Anticommutation bounds for the Ising–Dzyaloshinskii–Moriya model on a pair of butterflies linked at the bodies

With Pauli matrices X, Y, Z on 8 sites, H is the sum of
−3ZᵢZⱼ + XᵢYⱼ − YᵢXⱼ on i–j = 1–2, 1–3, 1–4, 1–5, 2–3, 2–4, 2–6, 5–6, 5–7, 5–8, 6–7, 6–8
Bound its lowest eigenvalue E₀.

Bounds, including those on the stars' eigenvalues, are rounded outwards (lower ones down, upper ones up). Percentages come from the printed bounds.

The 36 terms alone give E₀ ≥ −12×3 − 24×1 = −60. If strings P anticommute in pairs, (Σ cP)² = Σ c². Split H into such groups, and add up their minima:
  −3Z₁Z₂ − Y₂X₃ + X₂Y₄ ≥ −√11
  X₁Y₂ − 3Z₁Z₃ + X₂Y₃ ≥ −√11
  −Y₁X₂ + X₁Y₄ − 3Z₂Z₄ ≥ −√11
  X₁Y₃ − Y₁X₄ − 3Z₁Z₅ ≥ −√11
  −Y₁X₃ − 3Z₁Z₄ + X₁Y₅ ≥ −√11
  −Y₁X₅ − Y₅X₇ − 3Z₅Z₈ ≥ −√11
  −3Z₂Z₃ − Y₂X₄ + X₂Y₆ ≥ −√11
  −3Z₂Z₆ − Y₆X₇ + X₆Y₈ ≥ −√11
  −Y₂X₆ − 3Z₆Z₇ − Y₆X₈ ≥ −√11
  −3Z₅Z₆ + X₅Y₇ − Y₅X₈ ≥ −√11
  X₅Y₆ + X₆Y₇ − 3Z₆Z₈ ≥ −√11
  −Y₅X₆ − 3Z₅Z₇ + X₅Y₈ ≥ −√11
So E₀ ≥ −12×√11 ≥ −39.800.

Or split H into stars, each with half of each of one site's bonds. Their lowest eigenvalues are at least −6.001 for {1,2,5,6} and −3.001 for {3,4,7,8}, so E₀ ≥ −36.008.

From above, take a stabilizer state with Z₁Z₂ = Z₁Z₃ = Z₁Z₄ = Z₁Z₅ = Z₂Z₆ = Z₅Z₇ = Z₅Z₈ = +1. Then Z₂Z₃ = Z₁Z₂·Z₁Z₃ = +1, Z₂Z₄ = Z₁Z₂·Z₁Z₄ = +1, Z₅Z₆ = Z₁Z₂·Z₁Z₅·Z₂Z₆ = +1, Z₆Z₇ = Z₁Z₂·Z₁Z₅·Z₂Z₆·Z₅Z₇ = +1 and Z₆Z₈ = Z₁Z₂·Z₁Z₅·Z₂Z₆·Z₅Z₈ = +1. The other 24 terms average 0, as each anticommutes with one of these (X₁Y₂ with Z₁Z₃, Y₁X₂ with Z₁Z₃, X₁Y₃ with Z₁Z₂, Y₁X₃ with Z₁Z₂, X₁Y₄ with Z₁Z₂, Y₁X₄ with Z₁Z₂, X₁Y₅ with Z₁Z₂, Y₁X₅ with Z₁Z₂, …). So E₀ ≤ −12×3 = −36.

Diagonalization certifies −36.00001 ≤ E₀ ≤ −35.99999. Relative to that upper bound, the groups are 11% off, the stars 0.022% and the stabilizer state <0.001%. A moment bound minimizes ⟨H⟩ requiring only ⟨O†O⟩ ≥ 0, for O in the span of 1 and:
  the 24 single Paulis (83 moments after symmetry): E₀ ≥ −57.615, 60% off
  the 36 terms, knowing only which anticommute (Lovász): E₀ ≥ −39.382, 9.4% off
  the terms, with their true products (201 moments): E₀ ≥ −36.0001, <0.001% off
  + all strings on a site or bond (672 moments, 0.4 s): E₀ ≥ −36.0001, <0.001% off
  + products of touching terms (1745 moments, 5 s): E₀ ≥ −36.0001, <0.001% off
  + products of any two terms (3191 moments, 110 s): E₀ ≥ −36.0001, <0.001% off

Uncertified means of each type of term:
term | Lovász | last relaxation | a ground state
ZZ | 0.914 | 1.000 | 1.000
XY | −0.269 | 0.000 | 0.000
YX | 0.269 | 0.000 | 0.000